# Anderson's bound from overlapping clusters, with boundary terms: 6 electrons in 6 orbitals of the molecule C=C=C=[SiH2]

The molecule C₃H₄Si (SMILES C=C=C=[SiH2], with its heavy atoms numbered from the left). Bond lengths in Å: C1–C2 1.32; C2–C3 1.26; C3–Si 1.74. We keep 6 electrons in 6 atom-centred combinations of RHF/6-31G* orbitals, and freeze the other 30. They are 1 = sp(C2→C3), 2 = sp(C3→C2), 3 = p(C1), 4 = p(C2), 5 = p(C3), 6 = p(Si). Only the Coulomb integrals (pp|qq) and the larger exchange integrals (pq|pq) are kept, and the mean field of the others is included in h. Off-diagonal elements of h that are smaller than 30 millihartree are dropped.

H = Σ h_pq E_pq + ½ Σ (pq|rs) (E_pq E_rs − δ_qr E_ps), where E_pq = a†_p↑ a_q↑ + a†_p↓ a_q↓. It is defined by these rounded integrals, in units of 10 millihartree, with h_pq = h_qp and (pq|rs) = (qp|rs) = (rs|pq). Any others are zero.
h11 = −255, h22 = −245, h33 = −158, h44 = −228, h55 = −219, h66 = −121, h12 = −74, h34 = −16, h35 = 4, h45 = −17, h56 = −10
(11|11) = 88, (11|22) = 60, (11|33) = 30, (11|44) = 66, (11|55) = 43, (11|66) = 19, (22|22) = 88, (22|33) = 22, (22|44) = 43, (22|55) = 64, (22|66) = 23, (33|33) = 60, (33|44) = 34, (33|55) = 19, (33|66) = 12, (44|44) = 65, (44|55) = 34, (44|66) = 17, (55|55) = 62, (55|66) = 26, (66|66) = 37
(14|14) = 9, (25|25) = 9

Proved bounds are rounded outwards, and the gaps between them come from the printed numbers. Means, estimates and other approximate numbers below are rounded one at a time, so a list of them can miss its exact total in the last digit, and one that shows as zero may just be small. The bounds and gains that are used to compare choices come from unrounded coefficients, so a proof with rounded ones can differ from them. Choices that are combined are tuned again together, so their gains do not simply add.

The aim is to bound the lowest energy E of 6 electrons from below. If H is a sum of terms H_c on small clusters, and each has the lowest level e_c, then every H_c − e_c is a sum of squares, and E ≥ Σ e_c. Let z1 = E_11 − 1 be the excess of electrons in orbital 1, S1 its spin, T12 = E_12 + E_21 a hop and P12 = (E_12² + E_21²)/2 a pair hop, and so on.

## A trial state

For an upper bound use a Gutzwiller state ψ. Start from the determinant with these molecular orbitals, given as unnormalized combinations of orbitals 1 to 6:
two electrons in each of (25, 24, 0, 0, 0, 0), (0, 0, 50, 32, 5, −11) and (0, 0, −6, 19, 45, 50)
Expand it in occupations of the original orbitals, and multiply each term by g_p for every doubly occupied p, with g = (0.9, 0.95, 0.45, 0.9, 0.8, 0.4).
Summing exactly over its determinants gives ⟨z⟩ ≈ (0.01, −0.01, 0.07, 0.01, 0.02, −0.11) and E ≤ −897.81.

## Making H short-ranged

Choose a few clusters so that every hop and exchange integral lies in one, preferring those whose couplings are strong and share an orbital: A = {1, 2, 4}, B = {1, 2, 5}, C = {3, 4, 5} and D = {4, 5, 6}. We allow at most four clusters of three orbitals, and stop sooner if an extra one would add little in that respect.
In terms of the z, H has the constant −723, the linear terms 2.5 z1 + 6.5 z2 − 11 z3 − 6 z4 − 6.5 z5 − 5.5 z6, and the repulsion ½ Σ J_pq z_p z_q, with J_pq = (pp|qq) − ½ (pq|pq) for p ≠ q and J_pp = (pp|pp). An exchange integral also contributes (pq|pq)(P_pq − 2 S_p·S_q). The repulsion reaches beyond the clusters, so split it into a part that fits inside them and a long-ranged part W(z) that is a sum of squares when the charges add up to zero. The more is kept inside, the less is lost with W. Tuned numerically for clusters that share each term equally, and rounded, the part inside is
13.3 z1² + 10.9 z2² + 13.1 z3² + 10.5 z4² + 12.8 z5² + 13.6 z6² + 24.5 z1 z4 + 8.7 z1 z5 + 12.3 z2 z4 + 24.1 z2 z5 − 4.6 z3 z4 − 10.5 z3 z5 − 2.5 z4 z5 − 2.7 z4 z6 + 3.6 z5 z6
Exact elimination shows that the rest, W, is nonnegative for charges that add up to zero. So W(z − m) ≥ 0 for m = (0, 0, 0.1, 0, 0, −0.1), which is near ⟨z⟩ and has the same sum as z. Dropping that square leaves W(z) − W(z − m), which has at most a constant and terms that are linear in z. Since Σ z = 0, we can also take a tuned chemical potential μ = −10.5 from every linear term and put it in the constant, which matters because the number of electrons in a cluster is not fixed. Then
H ≥ −723.098 + 14.1 z1 + 16.9 z2 + 1.68 z3 + 6.39 z4 + 4.71 z5 + 5.22 z6 + 13.3 z1² + 10.9 z2² + 13.1 z3² + 10.5 z4² + 12.8 z5² + 13.6 z6² + 24.5 z1 z4 + 8.7 z1 z5 + 12.3 z2 z4 + 24.1 z2 z5 − 4.6 z3 z4 − 10.5 z3 z5 − 2.5 z4 z5 − 2.7 z4 z6 + 3.6 z5 z6 − 74 T12 − 18 S1·S4 + 9 P14 − 18 S2·S5 + 9 P25 − 16 T34 + 4 T35 − 17 T45 − 10 T56

## Equal shares

Divide each term about equally among the clusters that contain it:
HA = 7 z1 + 8.4 z2 + 2.1 z4 + 6.7 z1² + 5.5 z2² + 3.5 z4² − 37 T12 + 24.5 z1 z4 − 18 S1·S4 + 9 P14 + 12.3 z2 z4
HB = 7.1 z1 + 8.5 z2 + 1.6 z5 + 6.6 z1² + 5.4 z2² + 4.3 z5² − 37 T12 + 8.7 z1 z5 + 24.1 z2 z5 − 18 S2·S5 + 9 P25
HC = 1.68 z3 + 2.1 z4 + 1.6 z5 + 13.1 z3² + 3.5 z4² + 4.3 z5² − 4.6 z3 z4 − 16 T34 − 10.5 z3 z5 + 4 T35 − 1.3 z4 z5 − 8.5 T45
HD = 2.19 z4 + 1.51 z5 + 5.22 z6 + 3.5 z4² + 4.2 z5² + 13.6 z6² − 1.2 z4 z5 − 8.5 T45 − 2.7 z4 z6 + 3.6 z5 z6 − 10 T56

| cluster | lowest level, rounded down, with its three best numbers of electrons |
| --- | --- |
| A | −68.56 with 2 (singlet); −68.59 with 3 (doublet); −63.65 with 4 (singlet) |
| B | −67.37 with 2 (singlet); −68.68 with 3 (doublet); −64.4 with 4 (singlet) |
| C | −23.64 with 2 (singlet); −26.88 with 3 (doublet); −26.83 with 4 (singlet) |
| D | −19.55 with 2 (singlet); −19.49 with 3 (doublet); −13.89 with 4 (singlet) |

So E ≥ −723.098 − 68.59 − 68.68 − 26.88 − 19.55 = −906.798.

## Where the clusters disagree

The bound can be low because we dropped a square, or because the separate ground states of the clusters fail to fit together into one state of all the electrons. To fit, they must at least agree about the orbitals that they share. We compare seven types of operator on those orbitals: charges, squared charges, products of charges, hops, spin couplings, pair hops and hops times charges, by which we mean (z_p + z_q) T_pq. Here are the means in those ground states, for up to three operators of each type, on which they differ most.

| operator | in each cluster | in ψ |
| --- | --- | --- |
| z4 | 0.00 in A, 0.06 in C, −0.65 in D | 0.01 |
| z5 | 0.00 in B, −0.07 in C, −0.03 in D | 0.02 |
| z4² | 0.00 in A, 0.39 in C, 0.67 in D | 0.35 |
| z5² | 0.00 in B, 0.14 in C, 0.45 in D | 0.32 |
| z4 z5 | −0.11 in C, −0.17 in D | −0.10 |
| T45 | 0.84 in C, 1.16 in D | 0.91 |
| (z4 + z5) T45 | −0.05 in C, −0.53 in D | 0.02 |

Adding x times an operator to one cluster and taking it from another leaves the sum unchanged. To first order it raises the bound by x times the difference of the means, so it should be added where its mean is larger. But that holds only until another level of a cluster becomes its lowest, which can be almost at once, as tuning μ tends to leave two levels nearly tied. So the means are only a guide. Even operators that aren't in H can be moved.

Here is the bound when some types of operator may be moved in the best way, with μ and the split of the repulsion tuned again each time (computed, not proved). With exactly equal shares it is about −906.58, and all the types together would give about −902.69. To find which of them matter, add them one at a time, best first. Stop at four, or once all the rest would gain less than 1 millihartree or 8% of the remaining gap to the upper bound. Besides rounding, two things can make a proof fall short of these bounds: its tuning favours small coefficients, and leaves W a safety margin.

Alone: charges, −903.87; squared charges, −904.55; products of charges, −906.49; hops, −906.46; spin couplings, −906.50; pair hops, −906.56; hops times charges, −904.68. Take the charges.

Adding next: squared charges, −902.90; products of charges, −903.82; hops, −903.71; spin couplings, −903.79; pair hops, −903.82; hops times charges, −903.84. Take the squared charges.

## A second bound

Tuned again for that choice, and rounded, the part inside is
28.1 z1² + 25.6 z2² + 11.7 z3² + 5 z4² + 14.9 z5² + 13.6 z6² + 29.1 z1 z2 + 20 z1 z4 + 11.4 z1 z5 + 7.2 z2 z4 + 26.7 z2 z5 − 11.3 z3 z4 − 8.8 z3 z5 − 6 z4 z5 − 8.2 z4 z6 + 5.7 z5 z6
Exact elimination shows that the new W is also nonnegative for charges that add up to zero. With the same m, and μ = −10.3,
H ≥ −723.112 + 13.9 z1 + 16.7 z2 + 1.76 z3 + 6.31 z4 + 4.55 z5 + 5.02 z6 + 28.1 z1² + 25.6 z2² + 11.7 z3² + 5 z4² + 14.9 z5² + 13.6 z6² + 29.1 z1 z2 + 20 z1 z4 + 11.4 z1 z5 + 7.2 z2 z4 + 26.7 z2 z5 − 11.3 z3 z4 − 8.8 z3 z5 − 6 z4 z5 − 8.2 z4 z6 + 5.7 z5 z6 − 74 T12 − 18 S1·S4 + 9 P14 − 18 S2·S5 + 9 P25 − 16 T34 + 4 T35 − 17 T45 − 10 T56

Letting the charges and squared charges move, and rounding, gives
HA = 6.9 z1 + 8.4 z2 − 0.3 z4 + 14 z1² + 12.8 z2² + 0.8 z4² + 14.6 z1 z2 − 37 T12 + 20 z1 z4 − 18 S1·S4 + 9 P14 + 7.2 z2 z4
HB = 7 z1 + 8.3 z2 + 0.2 z5 + 14.1 z1² + 12.8 z2² + 1.3 z5² + 14.5 z1 z2 − 37 T12 + 11.4 z1 z5 + 26.7 z2 z5 − 18 S2·S5 + 9 P25
HC = 1.76 z3 + 8 z4 + 3.4 z5 + 11.7 z3² + 4.2 z4² + 1.4 z5² − 11.3 z3 z4 − 16 T34 − 8.8 z3 z5 + 4 T35 − 3 z4 z5 − 8.5 T45
HD = −1.39 z4 + 0.95 z5 + 5.02 z6 + 12.2 z5² + 13.6 z6² − 3 z4 z5 − 8.5 T45 − 8.2 z4 z6 + 5.7 z5 z6 − 10 T56

| cluster | lowest level, rounded down, with its three best numbers of electrons |
| --- | --- |
| A | −68.6 with 2 (singlet); −68.59 with 3 (doublet); −68.63 with 4 (singlet) |
| B | −68.52 with 2 (singlet); −68.5 with 3 (doublet); −68.43 with 4 (singlet) |
| C | −25.54 with 2 (singlet); −25.58 with 3 (doublet); −25.61 with 4 (singlet) |
| D | −17.29 with 2 (singlet); −17.24 with 3 (doublet); −17.19 with 4 (singlet) |

So E ≥ −723.112 − 68.63 − 68.52 − 25.61 − 17.29 = −903.162.

The lower bound is at most 5.36 below the upper bound. Evaluating each nonnegative part in ψ shows where that slack lies.

| part | slack |
| --- | --- |
| the dropped square W(z − m) | 2.91 |
| cluster A, above its lowest level | 0.75 |
| cluster B, above its lowest level | 0.87 |
| cluster C, above its lowest level | 0.20 |
| cluster D, above its lowest level | 0.61 |
| rounding of the total and of the rows above | 0.02 |

## Result

So, rounding outwards, −903.17 ≤ E ≤ −897.81 is proved for this Hamiltonian. The window is 5.36 wide (about 54 millihartree). Diagonalizing in floating point gives E ≈ −899.18, which isn't part of the proof.